Critical couplings of the tail 1/r⁷ outside a hard core in four dimensions, from Birman–Schwinger traces

In the continuum in four dimensions, H = −∇² − g v(r) (ħ = 1, mass ½), with v(r) = 1/r⁷ outside a hard core at r = 1, where the wavefunction vanishes. Bound states with ℓ = 0 appear at couplings g₁ < g₂ < …. Bound the first two from the sums Tₙ = Σⱼ gⱼ⁻ⁿ, then repeat for ℓ = 1 and for ℓ = 2.

Bounds are rounded outwards (lower ones down, upper ones up). Percentages come from the printed numbers.

At zero energy the decaying radial function is f/r², with f″ − f′/r = −g v f and f(∞) = 1. It fits the core when the Jost function D(g) = f(1) vanishes. In f = Σ(−g)ⁿfₙ, with f₀ = 1, the step from v fₙ to fₙ₊₁ turns r^(−p) into r^(2−p)/((p − 2)p). With D = Σ(−g)ⁿdₙ:

v f₀ = 1/r⁷
f₁ = 1/(35r⁵)
d₁ = 1/35 ≈ 0.02857143
v f₁ = 1/(35r¹²)
f₂ = 1/(4200r¹⁰)
d₂ = 1/4200 ≈ 0.0002380952
v f₂ = 1/(4200r¹⁷)
f₃ = 1/(1071000r¹⁵)
d₃ = 1/1071000 ≈ 9.337068×10⁻⁷
d₄ = 1/471240000, d₅ = 1/318087000000, d₆ = 1/305363520000000

Decimals are shown rounded, and later steps use unrounded values. D is the determinant Π(1 − g/gⱼ) of a positive kernel, so T₁ = d₁, T₂ = d₁T₁ − 2d₂, and so on by Newton's identities:

T₂ = 1/1225 − 1/2100 = 1/2940 ≈ 0.0003401361
T₃ = 1/102900 − 1/147000 + 1/357000 = 1/174930 ≈ 5.716572×10⁻⁶
T₄ = 1/6122550 − 1/12348000 + 1/37485000 − 1/117810000 = 13/129308256 ≈ 1.005350×10⁻⁷
T₅ ≈ 1.784015×10⁻⁹, T₆ ≈ 3.172094×10⁻¹¹

Positivity means Tₙ^(−1/n) < g₁ < Tₙ₋₁/Tₙ. By Bonferroni's inequalities, the first zero of D cut off at order n is a lower bound for odd n and an upper one for even n. A validated node count gives 56.206852 < g₁ < 56.206853, and brackets give each printed bound's relative error, from the middle of that interval.

n | Tₙ^(−1/n) | Tₙ₋₁/Tₙ | zero at order n
1 | 35.0 (38%) | none | 35.0 (38%)
2 | 54.2 (3.6%) | 84.0 (49%) | none
3 | 55.92 (0.51%) | 59.5 (5.9%) | 54.4 (3.2%)
4 | 56.159 (0.085%) | 56.87 (1.2%) | 56.39 (0.33%)
5 | 56.1979 (0.016%) | 56.36 (0.27%) | 56.196 (0.019%)
6 | 56.2050 (0.0033%) | 56.241 (0.061%) | 56.20732 (0.00083%)

Four traces also define a 2×2 Ritz problem, (T₁ − gT₂)(T₃ − gT₄) = (T₂ − gT₃)², or g² − 612g + 31416 = 0. Its roots G₁ ≈ 56.5606 and G₂ ≈ 555.44 give g₁ ≤ 56.57, 1.8 times closer than T₃/T₄, and g₂ ≤ 556. Taking G₂⁻⁴ ≈ 1.05×10⁻¹¹ out of T₄ raises that trace's bound from 56.1591 to g₁ ≥ 56.1606, which removes 3.1% of its error. Taking G₁⁻² ≈ 0.00031259 out of T₂ gives g₂ ≥ 190, which is 19% below the node count's g₂ ≈ 235.11.

For ℓ = 1, the divisor is (p − 2)(p + 2):
v f₀ = 1/r⁷
f₁ = 1/(45r⁵)
d₁ = 1/45 ≈ 0.02222222
v f₁ = 1/(45r¹²)
f₂ = 1/(6300r¹⁰)
d₂ = 1/6300 ≈ 0.0001587302
v f₂ = 1/(6300r¹⁷)
f₃ = 1/(1795500r¹⁵)
d₃ = 1/1795500 ≈ 5.569479×10⁻⁷
d₄ = 1/861840000
T₂ = 1/2025 − 1/3150 = 1/5670 ≈ 0.0001763668
T₃ = 1/255150 − 1/283500 + 1/598500 = 1/484785 ≈ 2.062770×10⁻⁶
T₄ = 1/21815325 − 1/35721000 + 1/80797500 − 1/215460000 = 5/195465312 ≈ 2.557999×10⁻⁸
Then g² − 798g + 57456 = 0, so 79.07 ≤ g₁ ≤ 80.03 and, from T₂, 222 ≤ g₂ ≤ 718.

For ℓ = 2, the divisor is (p − 2)(p + 4):
v f₀ = 1/r⁷
f₁ = 1/(55r⁵)
d₁ = 1/55 ≈ 0.01818182
v f₁ = 1/(55r¹²)
f₂ = 1/(8800r¹⁰)
d₂ = 1/8800 ≈ 0.0001136364
v f₂ = 1/(8800r¹⁷)
f₃ = 1/(2772000r¹⁵)
d₃ = 1/2772000 ≈ 3.607504×10⁻⁷
d₄ = 1/1441440000
T₂ = 1/3025 − 1/4400 = 1/9680 ≈ 0.0001033058
T₃ = 1/532400 − 1/484000 + 1/924000 = 1/1118040 ≈ 8.944224×10⁻⁷
T₄ = 1/61492200 − 1/85184000 + 1/152460000 − 1/360360000 = 17/2046460416 ≈ 8.307026×10⁻⁹
Then g² − 1008g + 96096 = 0, so 104.75 ≤ g₁ ≤ 106.7 and, from T₂, 255 ≤ g₂ ≤ 902.

In these two cases node counts give g₁ ≈ 79.200 and 105.02, and g₂ ≈ 282.72 and 333.23, so g₂/g₁ goes from 4.18 to 3.57 and 3.17. Bargmann's 1/T₁ now falls short of g₁ by 43% and 48%, and T₂^(−1/2) by 4.9% and 6.3%. Since 106.7 < 190, the first ℓ = 2 level binds before the second ℓ = 0 level.